Excited levels of the logarithmic potential for charmonium, bounded by tangent power laws

In the continuum in three dimensions, H = −0.625∇² + V(r), in GeV and GeV⁻¹, for two quarks of mass 1.6, with V(r) = 0.75 ln r. A level (n,ℓ) has n radial nodes and angular momentum ℓ. Bound (0,5), (1,4), (3,1), (4,0), (1,5), (3,4), (6,0), (2,8) and (8,1), with errors relative to each level's kinetic energy.

Bounds are rounded outwards (lower ones down, upper ones up). Errors and gaps come from the printed numbers.

Here V′ = 0.75/r is positive, and V″ = −0.75/r². If V is a convex function of h(r), each tangent c + a h lies below V and bounds every level from below, by min–max. Concavity gives upper bounds. Any contact radius t is valid. The tables round the best t, and give the tangent's a and c, the level in the potential a h, and the bound that results. Errors are measured from the middle of the node count's intervals, in the last table.

For h = −1/r, rV″ + 2V′ = 0.75/r is positive, so V is convex in h. Then a = 0.75t and c = 0.75(1 + ln(t)). The Coulomb levels give E ≥ c − 0.4a²/N², with N = n + ℓ + 1. This is best where t³V′ = 0.75t² equals 1.25N².
level | N | t | a | c | level of a h | lower | error
(0,5) | 6 | 7.7 | 5.775 | 2.2809 | −0.3706 | 1.910 | 7.0%
(1,4) | 6 | 7.7 | 5.775 | 2.2809 | −0.3706 | 1.910 | 21%
(3,1) | 5 | 6.5 | 4.875 | 2.1539 | −0.3803 | 1.773 | 58%
(4,0) | 5 | 6.5 | 4.875 | 2.1539 | −0.3803 | 1.773 | 75%
(1,5) | 7 | 9 | 6.750 | 2.39792 | −0.37194 | 2.025 | 18%
(3,4) | 8 | 10.3 | 7.725 | 2.4991 | −0.3730 | 2.126 | 36%
(6,0) | 7 | 9 | 6.750 | 2.39792 | −0.37194 | 2.025 | 78%
(2,8) | 11 | 14.2 | 10.65 | 2.7399 | −0.3750 | 2.364 | 19%
(8,1) | 10 | 12.9 | 9.675 | 2.6679 | −0.3744 | 2.293 | 71%

For h = r², rV″ − V′ = −1.5/r is negative, so V is concave in h. Then a = 0.375/t² and c = 0.75 ln(t) − 0.375. The oscillator gives E ≤ c + M√(0.625a), with M = 4n + 2ℓ + 3. This is best where t³V′ = 0.75t² equals 0.3125M².
level | M | t | a | c | level of a h | upper | error
(0,5) | 13 | 8.4 | 0.0053146 | 1.2212 | 0.7492 | 1.971 | 9.3%
(1,4) | 15 | 9.7 | 0.0039855 | 1.3291 | 0.7486 | 2.078 | 24%
(3,1) | 17 | 11 | 0.003099 | 1.4234 | 0.7482 | 2.172 | 48%
(4,0) | 19 | 12.3 | 0.0024787 | 1.50720 | 0.74783 | 2.256 | 54%
(1,5) | 17 | 11 | 0.003099 | 1.4234 | 0.7482 | 2.172 | 21%
(3,4) | 23 | 14.8 | 0.00171202 | 1.6460 | 0.7524 | 2.399 | 37%
(6,0) | 27 | 17.4 | 0.0012386 | 1.7674 | 0.7512 | 2.519 | 54%
(2,8) | 27 | 17.4 | 0.0012386 | 1.7674 | 0.7512 | 2.519 | 22%
(8,1) | 37 | 24 | 0.00065104 | 2.0085 | 0.7464 | 2.755 | 52%

For h = −1/√r, rV″ + 3V′/2 = 0.375/r is positive, so V is convex in h. Then a = 1.5√t and c = 0.75(2 + ln(t)). By scaling, E ≥ c + 0.625ε(1.6a)^(4/3), where ε is a node-count bound for −∇² − 1/√r.
level | ε | t | a | c | level of a h | lower | error
(0,5) | −0.14131 | 7.9 | 4.2160 | 3.0501 | −1.1257 | 1.924 | 3.2%
(1,4) | −0.13769 | 8.2 | 4.2953 | 3.0781 | −1.1244 | 1.953 | 9.3%
(3,1) | −0.14402 | 7.7 | 4.1623 | 3.0309 | −1.1278 | 1.903 | 23%
(4,0) | −0.13864 | 8.1 | 4.2691 | 3.0689 | −1.1230 | 1.945 | 29%
(1,5) | −0.12494 | 9.5 | 4.6233 | 3.18847 | −1.12550 | 2.062 | 8.1%
(3,4) | −0.11022 | 11.5 | 5.08675 | 3.33176 | −1.12777 | 2.203 | 16%
(6,0) | −0.11013 | 11.5 | 5.08675 | 3.33176 | −1.12685 | 2.204 | 30%
(2,8) | −0.09224 | 15 | 5.8095 | 3.5310 | −1.1267 | 2.404 | 8.4%
(8,1) | −0.088178 | 16 | 6.0000 | 3.5794 | −1.1244 | 2.455 | 28%

For h = √r, rV″ + V′/2 = −0.375/r is negative, so V is concave in h. Then a = 1.5/√t and c = 0.75(ln(t) − 2). By scaling, E ≤ c + 0.625ε(1.6a)^(4/5), where ε is a node-count bound for −∇² + √r.
level | ε | t | a | c | level of a h | upper | error
(0,5) | 3.4425 | 8.1 | 0.52705 | 0.0689 | 1.8773 | 1.947 | 2.9%
(1,4) | 3.5728 | 8.9 | 0.50280 | 0.1395 | 1.8763 | 2.016 | 7.5%
(3,1) | 3.6474 | 9.4 | 0.48925 | 0.1805 | 1.8741 | 2.055 | 17%
(4,0) | 3.7934 | 10.4 | 0.46513 | 0.2564 | 1.8718 | 2.129 | 20%
(1,5) | 3.7705 | 10.2 | 0.46967 | 0.2418 | 1.8750 | 2.117 | 6.6%
(3,4) | 4.1727 | 13.1 | 0.41443 | 0.4295 | 1.8774 | 2.307 | 12%
(6,0) | 4.3647 | 14.7 | 0.39123 | 0.5159 | 1.8753 | 2.392 | 20%
(2,8) | 4.5308 | 16.1 | 0.37383 | 0.5841 | 1.8771 | 2.462 | 7.1%
(8,1) | 4.958 | 20 | 0.33541 | 0.7468 | 1.8834 | 2.631 | 19%

A validated node count gives the true levels. They are shown with the gap between the best bounds above and the uncertified kinetic energy and mean radius:
level | E between | envelope gap | ⟨T⟩ | ⟨r⟩
(0,5) | 1.9361 and 1.9362 | 6.1% | 0.375 | 8.24
(1,4) | 1.9877 and 1.9878 | 17% | 0.375 | 9.23
(3,1) | 1.9908 and 1.9909 | 41% | 0.375 | 9.92
(4,0) | 2.0540 and 2.0541 | 49% | 0.375 | 10.9
(1,5) | 2.0923 and 2.0924 | 15% | 0.375 | 10.5
(3,4) | 2.2617 and 2.2618 | 28% | 0.375 | 13.8
(6,0) | 2.3159 and 2.3160 | 50% | 0.375 | 15.5
(2,8) | 2.4354 and 2.4355 | 15% | 0.375 | 16.7
(8,1) | 2.5583 and 2.5584 | 47% | 0.375 | 21.3

Of the eight steps between these levels in order of energy, the envelopes prove (0,5) < (1,4), (1,5) < (3,4) and (6,0) < (2,8). Convexity in −1/r itself (Baumgartner–Grosse–Martin) puts (1,4) above (0,5) and (4,0) above (3,1), in fact by 0.052 and 0.063.